20 strictly correlated electrons in a dome-shaped cloud with a power-law core

In continuous three-dimensional space, 20 electrons have a density ρ that is the sum of a part ∝ (1 + r²/4)⁻⁵, holding 8, and a part ∝ (1 − r²/36) for r < 6, holding 12. Pairs at distance d repel with w = 1/d. V is the least mean repulsion of any plan, a joint distribution of the 20 positions with density ρ.

Bounds on V are rounded outwards (lower ones down, upper ones up), and percentages come from the printed numbers unless stated otherwise.

A first bound uses only ∫r²ρ = 8·2.4 + 12·(108/7) = 7152/35. As Σ_{i<j} d² = 20Σ|r_i|² − |Σr_i|², the mean d² of the 190 pairs is at most (2/19)·(7152/35) ≈ 21.5, and since w is falling and convex in d², V is at least 190 times w at that d²: V ≥ 40.9.

Upper bounds. The mean number N(r) within r is 1, 2, … at r = 0.615, 0.825, 1.00, 1.18, 1.36, 1.56, 1.80, 2.07, 2.38, 2.71, 3.02, 3.32, 3.61, 3.88, 4.14, 4.41, 4.68, 4.97, 5.31. Cut ρ into 2000 thin shells of equal weight, deal them into 100 equally likely configurations, optimize each one's angles and rotate it at random. Placing electrons at N(r) = t, 1 + t, 2 + t, … for 0 < t < 1 gives V ≤ 55.588, the zigzag t, 2 − t, 2 + t, 4 − t, 4 + t, … gives 55.516, and annealing the deal gives 55.496 (12 s).

Lower bounds. Suppose w ≥ g = u(r) + u(r′) + Σ_{l≤L} K_l(r, r′) P_l(cos θ) at all radii and mutual angles θ, where each kernel K_l is positive semidefinite. Summed over all pairs and self-pairs, its term is a sum of squared multipole moments, which average at least those of ρ (zero for l > 0). So V ≥ 19∫ρu + ½∬ρρK₀ − ½Σ∫ρK_l(r, r). A semidefinite program finds g in 20 radial splines, and interval arithmetic checks it everywhere, lowering it slightly where needed. Gaps to the best plan are relative to its repulsion:
L | unknowns | V ≥ | gap | time | g at r = r′ = 2.7
0 | 210 | 41.567 | 25% | 6 s | 0.185
1 | 420 | 52.738 | 5.0% | 11 s | 0.261 + 0.112 cos θ
2 | 630 | 54.693 | 1.4% | 14 s | 0.285 + 0.148 cos θ + 0.049 P₂
3 | 840 | 55.352 | 0.26% | 19 s | 0.299 + 0.174 cos θ + 0.079 P₂ + 0.025 P₃
4 | 1050 | 55.435 | 0.11% | 18 s | 0.304 + 0.184 cos θ + 0.092 P₂ + 0.036 P₃ + 0.008 P₄
6 | 1470 | 55.436 | 0.11% | 32 s | 0.304 + 0.184 cos θ + 0.092 P₂ + 0.035 P₃ + 0.008 P₄
Terms of g under 0.0005 in size are left out.

So 55.436 ≤ V ≤ 55.496. What follows is uncertified. In the best plan, multipole fluctuations account for 3% of the unrounded gap (l = 0), 2% (l = 1), 7% (l = 2), 5% (l = 3) and 4% (l = 4). The rest is any other l, w − g on the plan's pairs, and discretization.

The bound's derivative approximates the Kantorovich potential v = δV/δρ; a trap −v would balance the repulsion. The last three columns are averages over the best plan, for an electron at r and for the count within r:
r | N(r) | ρ | v − v(5.7) | r² × outward force | distance to nearest neighbour | count's variance
0.34 | 0.20 | 1.2 | 6.41 | 0.15 | 1.1 | 0.2
0.51 | 0.62 | 0.98 | 6.16 | 0.44 | 1.1 | 0.2
0.95 | 2.69 | 0.50 | 5.31 | 1.90 | 1.2 | 0.9
1.3 | 4.68 | 0.25 | 4.58 | 3.39 | 1.3 | 1.0
1.8 | 7.01 | 0.097 | 3.65 | 5.53 | 1.6 | 0.8
2.4 | 9.06 | 0.043 | 2.74 | 7.84 | 2.0 | 0.4
3 | 10.93 | 0.028 | 2.01 | 9.84 | 2.5 | 0.7
3.6 | 12.97 | 0.022 | 1.41 | 11.59 | 3.0 | 1.1
4.2 | 15.22 | 0.017 | 0.921 | 13.19 | 3.2 | 0.8
4.8 | 17.44 | 0.012 | 0.510 | 14.43 | 3.5 | 0.9
5.5 | 19.45 | 0.0053 | 0.104 | 15.71 | 3.9 | 0.3
5.7 | 19.79 | 0.0033 | 0 | 15.98 | 4.0 | 0.2

How closely the rounded series for g follow w at r = r′ = 2.7 (rounded and not yet lowered, they can slightly exceed it):
θ | w | L = 1 | L = 2 | L = 4 | L = 6
15° | 1.419 | 0.369 | 0.472 | 0.599 | 0.598
30° | 0.716 | 0.358 | 0.444 | 0.533 | 0.532
45° | 0.484 | 0.340 | 0.402 | 0.447 | 0.448
60° | 0.370 | 0.317 | 0.353 | 0.366 | 0.367
75° | 0.304 | 0.290 | 0.304 | 0.304 | 0.304
90° | 0.262 | 0.261 | 0.261 | 0.261 | 0.261
105° | 0.233 | 0.232 | 0.227 | 0.233 | 0.233
120° | 0.214 | 0.205 | 0.205 | 0.214 | 0.214
150° | 0.192 | 0.164 | 0.187 | 0.191 | 0.191
180° | 0.185 | 0.149 | 0.186 | 0.184 | 0.185

Each program's dual is a relaxed pair distribution. In any plan 20 + 2⟨Σ_{i<j} P_l(cos θ)⟩ is a mean square, but these distributions need to keep it nonnegative only for l ≤ L:
l | L = 1 | L = 2 | L = 4 | L = 6 | plan
1 | 0.1 | 0.2 | 0.1 | 0.1 | 0.1
2 | −164 | 0.2 | 0.9 | 0.9 | 1.1
3 | 47 | −154 | 0.4 | 0.4 | 0.4
4 | 150 | 145 | 14 | 14 | 16
5 | −13 | 6 | −9 | 2.2 | 2.3
6 | −78 | 115 | 81 | 86 | 69